Which orbitals need the T2′ condition

Example 1: thioformamide, in the valence orbitals of 6-31G

Thioformamide (CH₃NS, SMILES NC=S). Its nuclei are fixed at these points, in Å:
N 0.249 −1.518 0
C −0.502 −0.412 0
S 0.109 1.096 0
H4 1.252 −1.416 0
H5 −0.149 −2.441 0
H6 −1.575 −0.58 0
We keep 18 electrons in 15 localized RHF/6-31G valence orbitals, freeze 14 core electrons and leave out everything beyond the span of the intrinsic atomic orbitals (built on a minimal ANO-RCC basis). Filled in Hartree–Fock: 1 = σ(N–C), 2 = πz(N–C), 3 = σ(N–H4), 4 = σ(N–H5), 5 = σ(C–S), 6 = πz(C–S), 7 = σ(C–H6), 8 = s(S), 9 = p(S). Empty: 10 = σ*(N–C), 11 = πz*(N–C–S), 12 = σ*(N–H4), 13 = σ*(N–H5), 14 = σ*(C–S), 15 = σ*(C–H6).

H is the Hamiltonian in these orbitals, defined by its integrals rounded to doubles, and E₀ is its lowest singlet energy, in this finite basis and not the continuum. Energies are in millihartree, measured from the Hartree–Fock energy, rounded to −491.50047 hartree. Hartree–Fock means the solution that our iterations reach, which need not be the lowest. Bounds are proved, rounding errors included, and other numbers are only computed. The bounds are rounded outwards, and the windows between them come from the printed numbers, as do percentages. A solve can stop short of its optimum, usually by under 0.1 millihartree, so two solves of the same program can differ slightly.

A lower bound L comes from a semidefinite program that writes H − L as a sum of squares, plus terms that vanish at this electron number and spin. The P, Q and G conditions supply the squares O†O in which O is a sum of terms a_p a_q (P), of terms a†_p a†_q (Q), or of terms a†_p a_q and a constant (G). The T2′ condition supplies (C + u)†(C + u) + (C + v)(C + v)†, whose three-body parts cancel. Here C is a sum of cubic terms a†_p a_q a_r, and u and v are sums of single annihilators. We use the doublet part of T2′, in which C has spin ½ and is a sum of terms E_pq a_r, where E_pq = a†_p↑ a_q↑ + a†_p↓ a_q↓. The dual program minimizes the energy over one- and two-electron density matrices that give the vanishing terms a zero mean and no allowed square a negative one. No real state need have these relaxed density matrices. A square's mean is a quadratic form in its coefficients, so each condition says that this form's matrix has no negative eigenvalue. To write it, we normal-order the terms with respect to Hartree–Fock, and count distinct products of spin-orbital operators as orthonormal.

An upper bound comes from a trial state, for which we try two or more choices of orbitals and starting point, suggested by a rough solve with T2′, and keep the most promising. Apart from the bound, we compute the state's second-order perturbation correction, from a random sample of its terms if there are too many to sum.

A selected-CI trial state of about 1.8 million determinants in localized orbitals gives E₀ ≤ −160.5, and second-order perturbation theory would lower its energy by less than 0.01. P, Q and G give E₀ ≥ −207.3, so the window between the bounds is 46.8 wide.

The whole T2′ matrix has rows for 15³ = 3375 index triples pqr. It gives E₀ ≥ −162.0, a window of 1.5. To see which orbitals it needs, we now allow only the triples with at least two indices in a set A, and let u and v range over all orbitals. Each round tries adding each group of orbitals to A, and also loosening the rule so that a triple needs one index fewer in A, and keeps the change that gains most per new triple. We stop once we have 94% of the whole matrix's gain or 70% of its triples, or when only one group is left. A group's change in occupation is the sum of |occupation − Hartree–Fock occupation| over its orbitals.
group | orbitals | change in occupation in the trial state | in the relaxed density matrices of P, Q and G
σ(N–C) | 1, 10 | 0.047 | 0.061
πz(N–C) | 2 | 0.028 | 0.048
σ(N–H4) | 3, 12 | 0.044 | 0.058
σ(N–H5) | 4, 13 | 0.043 | 0.058
σ(C–S) | 5, 14 | 0.057 | 0.073
πz(C–S) | 6 | 0.050 | 0.065
σ(C–H6) | 7, 15 | 0.046 | 0.061
filled(S) | 8, 9 | 0.011 | 0.022
πz(N–C–S) | 11 | 0.078 | 0.117

Before trying a change, we find the lowest and the fifth-lowest eigenvalue of the enlarged T2′ matrix at the present relaxed density matrices, in thousandths. A negative eigenvalue is a violation, and any above −0.05 is shown as 0. We also find the excess pair energy: how much lower the relaxed density matrices put the mean of H's double excitations ij → ab, from occupied to empty orbitals, than the trial state does. It counts the excitations whose four indices would contain an allowed triple for the first time. We leave it out where it is negligible for every change, and altogether if the relaxed one-electron density matrix, with either none or all of the triples, is far from the trial state's.

We start with πz(N–C–S), where the trial state changes the occupations most. That allows 1³ + 3·1²·14 = 43 triples and gives E₀ ≥ −207.3, a window of 46.8.

Round 1, with A = {11}.
change | new triples | lowest eigenvalue | fifth | excess pair energy
σ(N–C) | 308 | −5.1 | −3.9 | 13.4
πz(N–C) | 121 | −6.7 | −3.5 | 8.6
σ(N–H4) | 308 | −6.6 | −5.0 | 7.8
σ(N–H5) | 308 | −6.7 | −5.3 | 7.7
σ(C–S) | 308 | −4.6 | −3.1 | 9.9
πz(C–S) | 121 | −3.8 | −2.2 | 4.1
σ(C–H6) | 308 | −7.2 | −5.2 | 8.5
filled(S) | 308 | −0.1 | 0 | 2.9
looser rule | 588 | −10.0 | −5.7 | 10.9
Gains (here and below, from the unrounded bounds), largest first: looser rule 4.9, σ(C–H6) 3.8, σ(N–H4) 2.7, σ(N–H5) 2.7, σ(N–C) 2.1, σ(C–S) 1.6, πz(N–C) 0.62, πz(C–S) 0.29, filled(S) 0.00.
We add σ(C–H6), which allows 3³ + 3·3²·12 = 351 triples and gives E₀ ≥ −203.5, a window of 43.0.

Round 2, with A = {7, 11, 15}.
change | new triples | lowest eigenvalue | fifth | excess pair energy
σ(N–C) | 524 | −10.6 | −7.5 | 14.6
πz(N–C) | 241 | −6.2 | −3.9 | 6.9
σ(N–H4) | 524 | −9.5 | −5.6 | 7.9
σ(N–H5) | 524 | −8.3 | −5.9 | 8.1
σ(C–S) | 524 | −10.0 | −6.9 | 10.7
πz(C–S) | 241 | −4.5 | −2.9 | 2.9
filled(S) | 524 | −2.7 | −1.8 | 3.1
looser rule | 1296 | −12.0 | −9.4 | 12.9
Gains, largest first: looser rule 13.7, σ(N–C) 8.3, σ(C–S) 7.4, σ(N–H4) 4.9, σ(N–H5) 4.8, πz(N–C) 2.2, πz(C–S) 1.8, filled(S) 1.4.
We add σ(N–C), which allows 5³ + 3·5²·10 = 875 triples and gives E₀ ≥ −195.2, a window of 34.7.

Round 3, with A = {1, 7, 10, 11, 15}.
change | new triples | lowest eigenvalue | fifth | excess pair energy
πz(N–C) | 313 | −6.5 | −4.1 | 3.7
σ(N–H4) | 644 | −10.2 | −7.5 | 8.3
σ(N–H5) | 644 | −10.6 | −8.1 | 8.8
σ(C–S) | 644 | −7.7 | −5.7 | 6.7
πz(C–S) | 313 | −5.0 | −3.2 | 1.7
filled(S) | 644 | −3.3 | −2.4 | 3.1
looser rule | 1500 | −12.2 | −10.0 | 9.8
Gains, largest first: looser rule 20.4, σ(N–H5) 10.0, σ(C–S) 9.8, σ(N–H4) 9.6, πz(C–S) 3.6, πz(N–C) 3.4, filled(S) 3.2.
We add σ(N–H5), which allows 7³ + 3·7²·8 = 1519 triples and gives E₀ ≥ −185.2, a window of 24.7.

Round 4, with A = {1, 4, 7, 10, 11, 13, 15}.
change | new triples | lowest eigenvalue | fifth | excess pair energy
πz(N–C) | 337 | −5.2 | −2.7 | 1.8
σ(N–H4) | 668 | −8.2 | −5.5 | 3.9
σ(C–S) | 668 | −7.5 | −4.4 | 5.1
πz(C–S) | 337 | −4.6 | −3.5 | 1.3
filled(S) | 668 | −3.0 | −2.1 | 2.7
looser rule | 1344 | −8.4 | −6.4 | 4.0
Gains, largest first: looser rule 16.9, σ(C–S) 10.3, σ(N–H4) 10.0, πz(C–S) 4.0, πz(N–C) 3.5, filled(S) 3.5.
We add σ(C–S), which allows 9³ + 3·9²·6 = 2187 triples and gives E₀ ≥ −174.9, a window of 14.4.

Round 5, with A = {1, 4, 5, 7, 10, 11, 13–15}.
change | new triples | lowest eigenvalue | fifth | excess pair energy
πz(N–C) | 313 | −4.8 | −2.4 | 1.0
σ(N–H4) | 596 | −7.2 | −4.3 | 2.9
πz(C–S) | 313 | −3.7 | −1.8 | 0.1
filled(S) | 596 | −2.0 | −1.3 | 0.4
looser rule | 972 | −6.7 | −4.1 | 1.1
Gains, largest first: looser rule 10.4, σ(N–H4) 9.1, πz(N–C) 3.7, filled(S) 2.2, πz(C–S) 2.1.
We add σ(N–H4), which allows 11³ + 3·11²·4 = 2783 triples and gives E₀ ≥ −165.8, a window of 5.3.

So 82% of the triples gain 41.5 of the possible 45.3, or 92%.

Example 2: thioformamide with its C–H6 bond stretched to 2.60 Å, in 6-31G

The definitions and methods carry over from above, with every symbol now referring to this example.

Thioformamide (CH₃NS, SMILES NC=S), with its C–H6 bond stretched from 1.09 to 2.60 Å. Its nuclei are fixed at these points, in Å:
N 0.296 −1.511 0
C −0.455 −0.404 0
S 0.155 1.103 0
H4 1.299 −1.409 0
H5 −0.102 −2.434 0
H6 −3.024 −0.808 0
We keep 18 electrons in 30 localized RHF/6-31G orbitals, and freeze 14 core electrons. Filled in Hartree–Fock: 1 = σ(N–C), 2 = πz(N–C), 3 = σ(N–H4), 4 = σ(N–H5), 5 = σ(C–S), 6 = πz(C–S), 7 = σ(C–H6), 8 = s(S), 9 = p(S). Empty: 10 = σ*(N–C), 11 = πz*(N–C–S), 12 = σ*(N–H4), 13 = σ*(N–H5), 14 = σ*(C–S), 15 = σ*(S–C–H6). Outer (empty, and beyond the valence shells): 16–19 = s, px, py, pz on N; 20–23 = s, px, py, pz on C; 24–27 = s, px, py, pz on S; 28 = s on H4; 29 = s on H5; 30 = s on H6.

Energies are in millihartree, measured from the Hartree–Fock energy, rounded to −491.26977 hartree. Where a solve falls just short of another with the same or fewer conditions, we may give the higher bound for both.

A selected-CI trial state of about 500,000 determinants in natural orbitals gives E₀ ≤ −361.0, and second-order perturbation theory would lower its energy by 12.3. P, Q and G give E₀ ≥ −480.6, so the window between the bounds is 119.6 wide.

The whole T2′ matrix has rows for 30³ = 27000 index triples pqr. It gives E₀ ≥ −378.6, a window of 17.6. To see which orbitals it needs, we now allow only the triples with all three indices in a set A, and let u and v range over all orbitals. Each round tries adding each group of orbitals to A, and keeps the change that gains most.
group | orbitals | change in occupation in the trial state | in the relaxed density matrices of P, Q and G
σ(N–C) | 1, 10 | 0.055 | 0.082
πz(N–C) | 2 | 0.041 | 0.084
N–H bonds | 3, 4, 12, 13 | 0.105 | 0.165
σ(C–S) | 5, 14 | 0.078 | 0.112
πz(C–S) | 6 | 0.061 | 0.103
σ(C–H6) | 7 | 0.455 | 0.460
filled(S) | 8, 9 | 0.132 | 0.202
πz(N–C–S) | 11 | 0.082 | 0.131
σ(S–C–H6) | 15 | 0.516 | 0.530
outer(heavy atoms) | 16–27 | 0.067 | 0.132
outer(H) | 28–30 | 0.008 | 0.014

We start with σ(C–H6) and σ(S–C–H6), where the trial state changes the occupations most. That allows 2³ = 8 triples and gives E₀ ≥ −480.6, a window of 119.6.

Round 1, with A = {7, 15}.
change | new triples | lowest eigenvalue | fifth | excess pair energy
σ(N–C) | 56 | −1.9 | 0 | 7.8
πz(N–C) | 19 | 0 | 0 | 1.2
N–H bonds | 208 | −3.6 | −2.2 | 14.7
σ(C–S) | 56 | −0.8 | 0 | 7.3
πz(C–S) | 19 | 0 | 0 | 1.5
filled(S) | 56 | −2.4 | 0 | 4.3
πz(N–C–S) | 19 | 0 | 0 | 3.3
outer(heavy atoms) | 2736 | −0.3 | 0 | 4.9
outer(H) | 117 | 0 | 0 | 0.3
Gains (here and below, from the unrounded bounds), largest first: N–H bonds 0.20, σ(N–C) 0.01, outer(heavy atoms) 0.01, πz(N–C) 0.00, σ(C–S) 0.00, πz(C–S) 0.00, filled(S) 0.00, πz(N–C–S) 0.00, outer(H) 0.00.
We add N–H bonds, which allows 6³ = 216 triples and gives E₀ ≥ −480.5, a window of 119.5.

Round 2, with A = {3, 4, 7, 12, 13, 15}.
change | new triples | lowest eigenvalue | fifth | excess pair energy
σ(N–C) | 296 | −8.0 | −6.3 | 13.6
πz(N–C) | 127 | −2.0 | −0.5 | 8.0
σ(C–S) | 296 | −2.3 | −1.5 | 8.4
πz(C–S) | 127 | −0.7 | −0.2 | 1.9
filled(S) | 296 | −7.0 | −2.0 | 5.0
πz(N–C–S) | 127 | −3.0 | −0.7 | 7.6
outer(heavy atoms) | 5616 | −4.6 | −2.6 | 15.1
outer(H) | 513 | −2.1 | −1.0 | 2.7
Gains, largest first: σ(N–C) 3.2, outer(heavy atoms) 2.0, outer(H) 0.49, πz(N–C) 0.32, filled(S) 0.21, σ(C–S) 0.18, πz(N–C–S) 0.15, πz(C–S) 0.02.
We add σ(N–C), which allows 8³ = 512 triples and gives E₀ ≥ −477.2, a window of 116.2.

Round 3, with A = {1, 3, 4, 7, 10, 12, 13, 15}.
change | new triples | lowest eigenvalue | fifth | excess pair energy
πz(N–C) | 217 | −3.7 | −1.7 | 14.2
σ(C–S) | 488 | −9.3 | −6.0 | 10.8
πz(C–S) | 217 | −1.0 | −0.4 | 3.0
filled(S) | 488 | −9.7 | −4.0 | 6.2
πz(N–C–S) | 217 | −3.1 | −0.9 | 13.7
outer(heavy atoms) | 7488 | −8.0 | −5.4 | 20.7
outer(H) | 819 | −2.3 | −1.2 | 2.8
Gains, largest first: outer(heavy atoms) 9.6, σ(C–S) 3.1, outer(H) 1.8, πz(N–C) 1.5, filled(S) 1.3, πz(N–C–S) 0.59, πz(C–S) 0.15.
We add outer(heavy atoms), which allows 20³ = 8000 triples and gives E₀ ≥ −467.7, a window of 106.7.

Round 4, with A = {1, 3, 4, 7, 10, 12, 13, 15–27}.
change | new triples | lowest eigenvalue | fifth | excess pair energy
πz(N–C) | 1261 | −5.2 | −2.7 | 11.9
σ(C–S) | 2648 | −16.2 | −9.7 | 17.3
πz(C–S) | 1261 | −3.0 | −1.3 | 8.6
filled(S) | 2648 | −14.0 | −7.6 | 17.2
πz(N–C–S) | 1261 | −5.6 | −2.2 | 13.6
outer(H) | 4167 | −3.4 | −1.9 | 2.9
Gains, largest first: σ(C–S) 11.0, filled(S) 6.3, πz(N–C) 5.6, outer(H) 5.4, πz(N–C–S) 3.2, πz(C–S) 0.96.
We add σ(C–S), which allows 22³ = 10648 triples and gives E₀ ≥ −456.7, a window of 95.7.

Round 5, with A = {1, 3–5, 7, 10, 12–27}.
change | new triples | lowest eigenvalue | fifth | excess pair energy
πz(N–C) | 1519 | −7.1 | −3.7 | 12.8
πz(C–S) | 1519 | −7.6 | −2.0 | 11.2
filled(S) | 3176 | −18.9 | −11.8 | 15.9
πz(N–C–S) | 1519 | −10.6 | −2.9 | 17.7
outer(H) | 4977 | −3.5 | −2.2 | 3.1
Gains, largest first: filled(S) 17.6, πz(N–C) 7.5, πz(N–C–S) 7.1, outer(H) 6.7, πz(C–S) 3.4.
We add filled(S), which allows 24³ = 13824 triples and gives E₀ ≥ −439.1, a window of 78.1.

Round 6, with A = {1, 3–5, 7–10, 12–27}.
change | new triples | lowest eigenvalue | fifth | excess pair energy
πz(N–C) | 1801 | −9.5 | −3.7 | 12.5
πz(C–S) | 1801 | −12.4 | −4.0 | 10.6
πz(N–C–S) | 1801 | −15.0 | −5.2 | 20.1
outer(H) | 5859 | −3.6 | −2.3 | 2.9
Gains, largest first: πz(N–C–S) 10.9, πz(N–C) 9.0, πz(C–S) 7.9, outer(H) 7.8.
We add πz(N–C–S), which allows 25³ = 15625 triples and gives E₀ ≥ −428.2, a window of 67.2.

Round 7, with A = {1, 3–5, 7–27}.
change | new triples | lowest eigenvalue | fifth | excess pair energy
πz(N–C) | 1951 | −19.2 | −7.1 | 7.7
πz(C–S) | 1951 | −16.1 | −7.8 | 5.1
outer(H) | 6327 | −3.4 | −2.3 | 4.1
Gains, largest first: πz(N–C) 18.9, πz(C–S) 17.3, outer(H) 8.9.
We add πz(N–C), which allows 26³ = 17576 triples and gives E₀ ≥ −409.3, a window of 48.3.

Round 8, with A = {1–5, 7–27}.
change | new triples | lowest eigenvalue | fifth | excess pair energy
πz(C–S) | 2107 | −18.4 | −9.2 | 4.2
outer(H) | 6813 | −4.2 | −2.8 | 3.4
Gains, largest first: πz(C–S) 21.5, outer(H) 11.5.
We add πz(C–S), which allows 27³ = 19683 triples and gives E₀ ≥ −387.8, a window of 26.8.

So 73% of the triples gain 92.8 of the possible 102.0, or 91%.

Example 3: thioacetaldehyde with the three bonds at C2 each 40° out of plane, in the valence orbitals of 6-31G

The definitions and methods carry over from above, with every symbol now referring to this example.

Thioacetaldehyde (C₂H₄S, SMILES CC=S, with its heavy atoms numbered from the left), with the three bonds at C2 each 40° out of plane. Its nuclei are fixed at these points, in Å:
C1 −0.109 0.205 −1.232
C2 0.758 −0.521 −0.279
S −0.178 0.125 0.866
H4 0.305 0.129 −2.239
H5 −1.097 −0.255 −1.257
H6 −0.201 1.252 −0.954
H7 −0.057 −1.238 −0.345
We keep 18 electrons in 16 localized RHF/6-31G valence orbitals, freeze 14 core electrons and leave out everything beyond the span of the intrinsic atomic orbitals (built on a minimal ANO-RCC basis). Filled in Hartree–Fock: 1 = σ(C1–C2), 2 = σ(C1–H4), 3 = σ(C1–H5), 4 = σ(C1–H6), 5 = σ(C2–S), 6 = σ′(C2–S), 7 = σ(C2–H7), 8 = s(S), 9 = p(S). Empty: 10 = σ*(C1–C2), 11 = σ*(C1–H4), 12 = σ*(C1–H5), 13 = σ*(C1–H6), 14 = σ*(C2–S), 15 = π*(C2–S), 16 = σ*(C2–H7).

Energies are in millihartree, measured from the Hartree–Fock energy, rounded to −475.18518 hartree.

A selected-CI trial state of about 1.5 million determinants in localized orbitals gives E₀ ≤ −206.1, and second-order perturbation theory would lower its energy by 0.06. P, Q and G give E₀ ≥ −272.4, so the window between the bounds is 66.3 wide.

The whole T2′ matrix has rows for 16³ = 4096 index triples pqr. It gives E₀ ≥ −208.3, a window of 2.2. To see which orbitals it needs, we now allow only the triples with at least two indices in a set A, and let u and v range over all orbitals. Each round tries adding each group of orbitals to A, and keeps the change that gains most.
group | orbitals | change in occupation in the trial state | in the relaxed density matrices of P, Q and G
σ(C1–C2) | 1, 10 | 0.062 | 0.094
σ(C1–H4) | 2, 11 | 0.051 | 0.081
σ(C1–H5) | 3, 12 | 0.051 | 0.076
σ(C1–H6) | 4, 13 | 0.047 | 0.072
σ(C2–S) | 5, 6, 14 | 0.298 | 0.355
σ(C2–H7) | 7, 16 | 0.072 | 0.113
s(S) | 8 | 0.009 | 0.015
p(S) | 9 | 0.019 | 0.110
π(C2–S) | 15 | 0.249 | 0.386

Round 1, with A empty.
change | new triples | lowest eigenvalue | fifth | excess pair energy
σ(C1–C2) | 176 | −3.8 | −2.8 | 12.6
σ(C1–H4) | 176 | −3.6 | −1.8 | 5.9
σ(C1–H5) | 176 | −5.1 | −2.9 | 5.7
σ(C1–H6) | 176 | −5.2 | −3.0 | 6.1
σ(C2–S) | 378 | −11.8 | −6.0 | 13.3
σ(C2–H7) | 176 | −4.6 | −2.5 | 6.3
s(S) | 46 | 0 | 0 | 1.1
p(S) | 46 | 0 | 0 | 0.9
π(C2–S) | 46 | 0 | 0 | −1.0
Gains (here and below, from the unrounded bounds), largest first: σ(C2–S) 2.8, σ(C1–H5) 1.3, σ(C1–H6) 1.3, σ(C1–H4) 0.76, σ(C2–H7) 0.70, σ(C1–C2) 0.62, s(S) 0.00, p(S) 0.00, π(C2–S) 0.00.
We add σ(C2–S), which allows 3³ + 3·3²·13 = 378 triples and gives E₀ ≥ −269.6, a window of 63.5.

Round 2, with A = {5, 6, 14}.
change | new triples | lowest eigenvalue | fifth | excess pair energy
σ(C1–C2) | 572 | −12.5 | −9.8 | 12.9
σ(C1–H4) | 572 | −8.8 | −6.8 | 7.8
σ(C1–H5) | 572 | −9.1 | −6.4 | 7.0
σ(C1–H6) | 572 | −10.4 | −6.8 | 8.3
σ(C2–H7) | 572 | −14.7 | −11.1 | 7.5
s(S) | 262 | −2.7 | −1.6 | 1.4
p(S) | 262 | −5.4 | −2.6 | 1.1
π(C2–S) | 262 | −7.3 | −5.9 | 4.1
Gains, largest first: σ(C1–C2) 9.8, σ(C2–H7) 9.5, σ(C1–H4) 5.1, σ(C1–H6) 5.0, σ(C1–H5) 4.7, π(C2–S) 4.0, p(S) 1.6, s(S) 1.2.
We add σ(C1–C2), which allows 5³ + 3·5²·11 = 950 triples and gives E₀ ≥ −259.7, a window of 53.6.

Round 3, with A = {1, 5, 6, 10, 14}.
change | new triples | lowest eigenvalue | fifth | excess pair energy
σ(C1–H4) | 716 | −12.3 | −9.8 | 11.8
σ(C1–H5) | 716 | −12.9 | −10.3 | 12.0
σ(C1–H6) | 716 | −13.6 | −10.5 | 13.4
σ(C2–H7) | 716 | −15.0 | −9.7 | 5.6
s(S) | 346 | −2.4 | −1.7 | 1.0
p(S) | 346 | −6.3 | −3.4 | 1.2
π(C2–S) | 346 | −10.1 | −5.8 | 3.7
Gains, largest first: σ(C2–H7) 12.9, σ(C1–H6) 11.3, σ(C1–H4) 10.8, σ(C1–H5) 10.7, π(C2–S) 6.6, p(S) 2.8, s(S) 1.8.
We add σ(C2–H7), which allows 7³ + 3·7²·9 = 1666 triples and gives E₀ ≥ −246.8, a window of 40.7.

Round 4, with A = {1, 5–7, 10, 14, 16}.
change | new triples | lowest eigenvalue | fifth | excess pair energy
σ(C1–H4) | 764 | −12.2 | −10.1 | 11.4
σ(C1–H5) | 764 | −13.0 | −10.4 | 11.3
σ(C1–H6) | 764 | −12.9 | −10.6 | 12.3
s(S) | 382 | −2.3 | −1.6 | 0.8
p(S) | 382 | −6.2 | −2.7 | 1.1
π(C2–S) | 382 | −9.0 | −4.6 | 2.7
Gains, largest first: σ(C1–H6) 11.8, σ(C1–H4) 11.4, σ(C1–H5) 11.4, π(C2–S) 6.0, p(S) 2.7, s(S) 1.8.
We add σ(C1–H6), which allows 9³ + 3·9²·7 = 2430 triples and gives E₀ ≥ −235.1, a window of 29.0.

Round 5, with A = {1, 4–7, 10, 13, 14, 16}.
change | new triples | lowest eigenvalue | fifth | excess pair energy
σ(C1–H4) | 716 | −10.0 | −6.8 | 5.3
σ(C1–H5) | 716 | −9.6 | −6.5 | 4.7
s(S) | 370 | −2.1 | −1.4 | 0.7
p(S) | 370 | −5.4 | −2.3 | 0.8
π(C2–S) | 370 | −8.9 | −3.7 | 1.9
Gains, largest first: σ(C1–H4) 12.4, σ(C1–H5) 11.5, π(C2–S) 6.2, p(S) 2.9, s(S) 1.8.
We add σ(C1–H4), which allows 11³ + 3·11²·5 = 3146 triples and gives E₀ ≥ −222.7, a window of 16.6.

So 77% of the triples gain 49.7 of the possible 64.1, or 78%.